Extended Bose–Hubbard model on the tetragonal lattice at fixed chemical potential: moment bootstrap

Each site of the infinite tetragonal lattice (square layers directly above one another) holds any number of bosons, n = b†b. A site has 4 in-plane bonds and 2 interlayer bonds.
H = −Σ_in-plane (b_i†b_j + h.c.) − 3 Σ_interlayer (b_i†b_j + h.c.) + ¼ Σ_in-plane n_i n_j + ¾ Σ_interlayer n_i n_j + 4 Σ n_i(n_i − 1) − 3 Σ n_i.
Bound e, the lowest energy per site over all particle numbers.

Bounds and proved ranges are rounded outwards (lower ends down, upper ends up). Gaps come from the rounded bounds.

For a first lower bound, dropping (b_i − b_j)†(b_i − b_j) ≥ 0 and n_i n_j ≥ 0 from every bond leaves 4n(n − 1) − 13n on each site. For n = 0, 1, 2, … this convex function starts 0, −13, −18, −15, −4, so e ≥ −18.

Trial states give the upper bounds −9.460 from a mean-field product with ⟨n⟩ = 1.41 and |⟨b⟩| = 1.15; −9.599 from a product of clusters of 4 sites.

The bootstrap works with the moments of a large periodic lattice's ground state, which stays a ground state when averaged over the space group, complex conjugation and the global phase. Let 1 be a neighbour of site 0 across an in-plane bond and 2 be a neighbour across an interlayer bond, and average over the choices. Then
e = −3⟨n⟩ + 4⟨b†²b²⟩ − 4⟨b₀†b₁⟩ − 6⟨b₀†b₂⟩ + ½⟨n₀n₁⟩ + ¾⟨n₀n₂⟩.
Minimizing this under constraints that the ground state obeys gives a lower bound. For any operators O, the matrix ⟨O†O′⟩ is positive (positivity), and ⟨[H, O]⟩ = 0 (stationarity). As no O can lower the energy, the matrix G(O, O′) = ½⟨O†[H, O′] + O′†[H, O]⟩ is positive too (stability). For example,
G(b, b) = 3⟨n⟩ − 8⟨b†²b²⟩ + 4⟨b₀†b₁⟩ + 6⟨b₀†b₂⟩ − ⟨n₀n₁⟩ − (3/2)⟨n₀n₂⟩
G(b†, b†) = −3 + (31/2)⟨n⟩ + 8⟨b†²b²⟩ − 4⟨b₀†b₁⟩ − 6⟨b₀†b₂⟩ + ⟨n₀n₁⟩ + (3/2)⟨n₀n₂⟩
G(n, n) = 4⟨b₀†b₁⟩ + 6⟨b₀†b₂⟩
G(b², b²) = −2⟨b†²b²⟩ − 16⟨b†³b³⟩ + 8⟨b₀†²b₀b₁⟩ + 12⟨b₀†²b₀b₂⟩ − 2⟨b₀†²b₁†b₀²b₁⟩ − 3⟨b₀†²b₂†b₀²b₂⟩
G(b†b², b†b²) = −5⟨b†²b²⟩ − 21⟨b†³b³⟩ − 8⟨b†⁴b⁴⟩ + 8⟨b₀†²b₀b₁⟩ + 12⟨b₀†²b₀b₂⟩ − ⟨b₀†²b₁†b₀²b₁⟩ − (3/2)⟨b₀†²b₂†b₀²b₂⟩ + 4⟨b₀†³b₀²b₁⟩ + 6⟨b₀†³b₀²b₂⟩ − ⟨b₀†³b₁†b₀³b₁⟩ − (3/2)⟨b₀†³b₂†b₀³b₂⟩
G(b†², b†²) = 4 + 114⟨n⟩ + 98⟨b†²b²⟩ + 16⟨b†³b³⟩ − 16⟨b₀†b₁⟩ − 24⟨b₀†b₂⟩ + 8⟨n₀n₁⟩ + 12⟨n₀n₂⟩ − 8⟨b₀†²b₀b₁⟩ − 12⟨b₀†²b₀b₂⟩ + 2⟨b₀†²b₁†b₀²b₁⟩ + 3⟨b₀†²b₂†b₀²b₂⟩
G(b, b†b²) = −5⟨b†²b²⟩ − 8⟨b†³b³⟩ + 4⟨b₀†²b₀b₁⟩ + 6⟨b₀†²b₀b₂⟩ − ⟨b₀†²b₁†b₀²b₁⟩ − (3/2)⟨b₀†²b₂†b₀²b₂⟩

The first rung is positivity for the operators 1, b₀², b₀³, and b, b† and n on site 0 and its 6 neighbours. Later rungs add stationarity and stability, which grow with the moments in use, and these groups of operators with their adjoints (not counting any that the first rung has):
hops (12 operators): b_i†b_j, n_j on bonds at site 0
far (36 operators): b within two steps
cubics (62 operators): b_i, n_i b_i, n_i b_j, b_i†b_j² on the hops' bonds
pairs (25 operators): b_i², b_i b_j there
quartics (37 operators): b_i†²b_i², b_i†²b_i b_j, n_i n_j there
integers: ⟨O†(n₀ − m)(n₀ − m − 1)O′⟩ is positive, for m = 0…3 and O of degree 2 or less
Each dual certificate is checked in interval arithmetic. Its residual is controlled by a priori bounds ⟨b†ᵏbᵏ⟩ ≤ 2.7, 4.3, 6.8, 13, … for k = 1, 2, …, which follow from G(bᵏ, bᵏ) ≥ 0.

Each row keeps the earlier constraints. Where there was a choice, the first column shows the gap that each candidate would leave, and the best was taken. Gaps to −9.599 are relative to the size of the best trial state's hopping energy, which is 13.3.
gap if added | added | moments | largest matrix | e ≥ | gap | seconds (other candidates excluded)
– | first rung | 15 | 8 | −13.762 | 31% | 0.03
– | stationarity and stability | 46 | 8 | −13.762 | 31% | 0.03
hops 6.7%, far 31%, cubics 13%, pairs 31%, quartics 28%, integers 27% | hops | 197 | 20 | −10.489 | 6.7% | 0.1
far 6.7%, cubics 4.6%, pairs 5.6%, quartics 4.4%, integers 6.7% | quartics | 433 | 57 | −10.189 | 4.4% | 0.5
far 4.4%, cubics 4.0%, pairs 4.4%, integers 4.2% | cubics | 1329 | 57 | −10.130 | 4.0% | 4
far 2.8%, pairs 4.0%, integers 4.0% | far | 2025 | 57 | −9.974 | 2.8% | 16
pairs 2.8%, integers 2.8% | pairs | 2025 | 57 | −9.973 | 2.8% | 11
– | integers | 2025 | 57 | −9.969 | 2.8% | 19
The last rung has 108 stationarity equations. Its gap is 5.7% without stability, 4.4% without hops, 4.2% without cubics, 4.0% without far, 3.5% without quartics and still 2.8% without any one of stationarity, integers or pairs.

Some optimal moments of the first and last rungs follow. They are uncertified, and quantities at an optimum use their unrounded values. Extremizing a moment on the last rung, with the energy held below the best trial state's, proves a range for it. A dash marks a first-rung moment that isn't in e, or a range that wasn't calculated.
moment | first rung | last rung | proved range
⟨n⟩ | 1.62 | 1.44 | 1.34 to 1.50
⟨b†²b²⟩ | 1.00 | 1.37 | 1.16 to 1.50
⟨b₀†b₁⟩ | 1.62 | 1.34 | 1.15 to 1.39
⟨b₀†b₂⟩ | 1.619 | 1.368 | –
⟨n₀n₁⟩ | 2.621 | 1.986 | –
⟨b†³b³⟩ | – | 0.851 | –
At the last optimum, G(b, b†b²)² ≤ G(b, b) G(b†b², b†b²) reads 2.42² ≤ 2.08 × 8.35. The density is strictly between 1 and 2, which excludes a Mott insulator of integer filling. In all, −9.969 ≤ e ≤ −9.599. Fitted to the last rung's moments, the operator A ≈ b₀ + 0.24n₀b₀ − 0.19 Σ_in-plane b_j − 0.33 Σ_interlayer b_j + 0.038n₀ Σ_in-plane b_j − 0.012n₀ Σ_interlayer b_j − 0.012 Σ_in-plane n_j b_j + 0.001 Σ_interlayer n_j b_j has ⟨A†A⟩ = 0.0013 before rounding, against 1.4 for its first term alone, so its square is a nearly tight constraint.

With stationarity, stability, hops, quartics and cubics added, at other chemical potentials:
coefficient of Σ n | e ≥ | trial state's e | ⟨n⟩
1 | −5.16 | −4.73 | 0.87 to 1.13
−1 | −7.45 | −6.96 | 1.08 to 1.33
−5 | −13.22 | −12.63 | 1.49 to 1.73
−7 | −16.70 | −16.07 | 1.69 to 1.92